Lower bounds from spin-reflection positivity for 1,4-naphthoquinodimethane in the Pariser–Parr–Pople model

The molecule is C₁₂H₁₀, with the SMILES C=C1C=CC(=C)C2=CC=CC=C12. Its 12 carbons, numbered in that order, have one π orbital each, and the 13 bonds are 1–2–3–4–5–6, 7–8–9–10–11–12, 2–12, 5–7 and 7–12. The Hamiltonian is H = −t Σ hᵢⱼ + U Σ nᵢ↑nᵢ↓ + Σ Vᵢⱼ(nᵢ − 1)(nⱼ − 1), where hᵢⱼ = Σσ (c†ᵢσ cⱼσ + h.c.) hops along a bond. Here t = 2.4 eV and U = 8 eV. The geometry is idealized as flat, with bonds of 1.4 Å, regular rings and radial bonds from the rings. The last sum has each pair of atoms once. At r Å apart, Vᵢⱼ is the screened form U/(2√(1 + 0.6117r²)) rounded to 0.01 eV, which at the shortest distances gives 2.70 eV at 1.40 Å, 1.87 eV at 2.42 Å and 1.66 eV at 2.80 Å.

E(M) is the lowest energy of this finite lattice model with 12 π electrons and Sᶻ = M, that is, with total spin at least M. We certify these energies and the spin gap.

Bounds are rounded outwards (lower ones down, upper ones up), unless marked ≈. Differences and percentages come from the printed numbers, and errors marked < are rounded up.

Atoms 1, 3, 5, 8, 10 and 12 form one sublattice, against six in the other, and we start from half the difference, M = 0. Exchange particles and holes for the down spins, with a sign on one sublattice. A state becomes a 924×924 matrix W, indexed by the occupations a of six up electrons and b of six down holes. H acts as L(W) = TW + WT + D∘W, where T is the spinless hopping, ∘ multiplies entries, and D(a, b) = ½Σᵢⱼ Vᵢⱼ(aᵢ − bᵢ)(aⱼ − bⱼ) with Vᵢᵢ = 8 eV. Moving one electron from atom 1 to 2 costs D = 8 − 2.7 = 5.3 eV. The matrix V has no eigenvalue below 4.55 eV, so the cross term −a·Vb is minus a Gram matrix.

Replacing a Hermitian W by |W| can't raise that term and changes no other, so some lowest state has W₀ ⪰ 0 (Lieb). If W ≻ 0 and L(W) ⪰ eW, then E(0) tr(W₀W) = tr(W₀L(W)) ≥ e tr(W₀W). This matrix form of Barta's bound needs only 924×924 factorizations for 853,776 amplitudes. The Hückel levels are ±5.7426, ±4.0746, ±3.8086, ±2.4000, ±2.0714 and ±0.8627 eV. W = 1 has L(W) = 2T, so the lowest six give e ≈ 2×(−18.9599) = −37.9198 eV. The best determinant found gives −22.07028 eV and a converged Lanczos vector −24.34158 eV. Errors below are measured from the latter, as shares of the correlation energy between the two, 2.27130 eV.

The matrix exp(−βT) is a projected spin-density-wave state, and multiplying its entries by exp(−gD), a Jastrow factor, keeps it positive (β and g are in 1/eV). With tr W² = 1 and δ = 10⁻⁷ added to the diagonal, the largest e and the Rayleigh quotient bracket E(0) (a dash is below −100):

β | g = 0 | g = 0.02 | g = 0.05 | g = 0.07 | g = 0.1
0.2 | [−27.1, −19.6] | [−27.6, −18.9] | [−28.5, −17.6] | [−29.1, −16.5] | [−29.9, −14.9]
0.4 | [–, −22.6] | [−64, −22.9] | [−25.7, −22.8] | [−26.0, −22.4] | [−26.8, −21.3]
0.5 | [–, −22.7] | [−92, −23.3] | [−29.5, −23.60] | [−25.4, −23.44] | [−26.2, −22.6]
1 | [–, −21.9] | [–, −22.9] | [−59, −23.88] | [−46, −24.13] | [−41, −23.99]
2 | [–, −21.4] | [–, −22.5] | [–, −23.57] | [−91, −23.90] | [−72, −23.88]
5 | [–, −21.3] | [–, −22.4] | [–, −23.50] | [–, −23.84] | [–, −23.84]

The best lower bound here, at β = 0.5 and g = 0.07, errs by 47%, and the best upper bound, at β = 1 and g = 0.07, by 9.3%. The latter state's own lower bound is worse than that of W = 1. Lanczos vectors grown from W = 1 needn't be positive, so δ is tuned for their lower bounds.

steps | least eigenvalue of W | δ | E(0) ≥ | error | E(0) ≤ | error
4 | −0.04 | 0.1 | −30.80 | 284% | −19.055 | 233%
8 | −0.01 | 0.1 | −26.88 | 112% | −23.679 | 29%
12 | −0.002 | 0.03 | −28.78 | 195% | −24.306 | 1.6%
16 | −5×10⁻⁴ | 0.003 | −26.59 | 99% | −24.3398 | 0.078%
24 | −2×10⁻⁵ | 10⁻⁴ | −24.49 | 6.5% | −24.34157 | 0.00044%
32 | −5×10⁻⁷ | 3×10⁻⁶ | −24.3497 | 0.36% | −24.34158 | <0.0005%

After 78 Lanczos steps, W's eigenvalues begin 0.849, 0.326, 0.182, 0.171 and 0.152. With δ = 10⁻⁹ it proves −24.34160 ≤ E(0) ≤ −24.34158 eV, in 11 s. Other sectors go the same way.

M | size of W | free electrons | E(M) ≥ | E(M) ≤ | E(M) − E(M − 1)
0 | 924 | −37.9198 | −24.3416 | −24.3415 | –
1 | 792 | −36.1944 | −23.3351 | −23.3350 | [1.0064, 1.0066]
2 | 495 | −32.0516 | −20.6518 | −20.6517 | [2.6832, 2.6834]
3 | 220 | −27.2516 | −17.1646 | −17.1645 | [3.4871, 3.4873]
4 | 66 | −19.6344 | −12.3252 | −12.3251 | [4.8393, 4.8395]
5 | 12 | −11.4852 | −7.1011 | −7.1010 | [5.2240, 5.2242]
6 | 1 | 0.0000 | 0.0000 | 0.0000 | [7.1010, 7.1011]

So the ground state is a singlet, and the lowest state of higher spin is 1.0064 to 1.0066 eV above it, against 1.7254 eV for free electrons.